Rydberg blockade on a gyroelongated hexagonal bipyramid, at detuning Δ = 1.5

Among 14 atoms, the blockaded pairs are the path 1–2–…–12, 1–6, 1–7, 1–8, 1–13, 2–8, 2–9, 2–13, 3–9, 3–10, 3–13, 4–10, 4–11, 4–13, 5–11, 5–12, 5–13, 6–12, 6–13, 7–12, 7–14, 8–14, 9–14, 10–14, 11–14, 12–14. No such pair may be doubly excited. In units of half the Rabi frequency, H = −Σ σˣᵢ − Δk on the allowed configurations, where k counts excited atoms and Δ = 1.5. Bound the lowest energy E₀.

Bounds, including those on Hψ/ψ, ⟨k⟩ and the cliques' levels, are rounded outwards (lower ones down, upper ones up). Widths come from the printed bounds.

Keeping the blockade only inside the cliques {1,6,13}, {2,9}, {3,4,10}, {5,11,12}, {7,8,14} enlarges the space, which can only lower the energy. Each clique is then a superatom whose drive grows as √size, with lowest level −(1.5 + √(2.25 + 4×3))/2 > −2.638 and −(1.5 + √(2.25 + 4×2))/2 > −2.351, so E₀ ≥ −4×2.638 − 2.351 = −12.903.

Off-diagonal elements are ≤ 0, so E₀ ≥ min Hψ/ψ for any ψ > 0 (Barta). The N(k) configurations with k excitations leave at most F(k) atoms free to be excited. Take ψ = 0.79ᵏ. Then Hψ/ψ (last column) is lowest for an excited set that leaves the most free:
k | N | such a set | its free atoms | F | −k/0.79 − 1.5k − 0.79F ≥
0 | 1 | {} | {1…14} | 14 | −11.06
1 | 14 | {1} | {3,4,5,9,10,11,12,14} | 8 | −9.09
2 | 55 | {1,3} | {5,11,12,14} | 4 | −8.7
3 | 58 | {1,3,5} | {14} | 1 | −9.09
4 | 7 | {1,3,5,14} | {} | 0 | −11.07
So this ψ gives E₀ ≥ −11.07. From above, ψ = 0.75ᵏ weights the rows by N×0.5625ᵏ ≈ 1, 7.88, 17.4, 10.3, 0.701. The unrounded weights give ⟨k⟩ ≥ 2.049, so E₀ ≤ −(1.5 + 2/0.75)⟨k⟩ ≤ −8.53.

Now let ψ be any function of k. Barta gives E₀ ≥ −9.16 if every ratio r(k) = ψ(k+1)/ψ(k) has F(k)r(k) ≤ 9.16 − 1.5k − k/r(k−1). Rounding each down:
  r(0) = 9.16/14 → 0.654
  r(1) = (9.16 − 1.5 − 1/0.654)/8 → 0.766
  r(2) = (9.16 − 3 − 2/0.766)/4 → 0.887
  r(3) = (9.16 − 4.5 − 3/0.887)/1 → 1.277
and finally 9.16 − 6 − 4/1.277 ≈ 0.028 ≥ 0. This is a tridiagonal eigenproblem with squared off-diagonals (k+1)F(k) = 14, 16, 12, 4. Rayleigh's upper bound replaces F(k) by its mean (k+1)N(k+1)/N(k), giving 14, 2²×55/14 ≈ 15.7, 3²×58/55 ≈ 9.49, 4²×7/58 ≈ 1.93.

Barta's and Rayleigh's bounds, each optimized separately, with parameters counted after symmetry and widths relative to the 2.7476 that driving provably gains below −6:
  ψ(k), from the two tridiagonal eigenvalues (4 parameters): [−9.1549, −8.6367], 19%
  a factor per excited atom (2 parameters): [−11.0623, −8.5497], 91%
  × a function of k (5 parameters): [−9.1549, −8.6409], 19%
  × a factor per free atom (7 parameters): [−8.9254, −8.7275], 7.2%
  × second-neighbour pair factors (10 parameters): [−8.8390, −8.7350], 3.8%
  eigenvector (all 135 configurations): [−8.7477, −8.7476]

Eigenvectors also give E₀ ≥ −8.1874 at Δ = 1.25 and −9.3649 at 1.75. By concavity in Δ, the ground state's ⟨k⟩ lies between 4(8.7476 − 8.1874) = 2.2408 and 4(9.3649 − 8.7476) = 2.4692.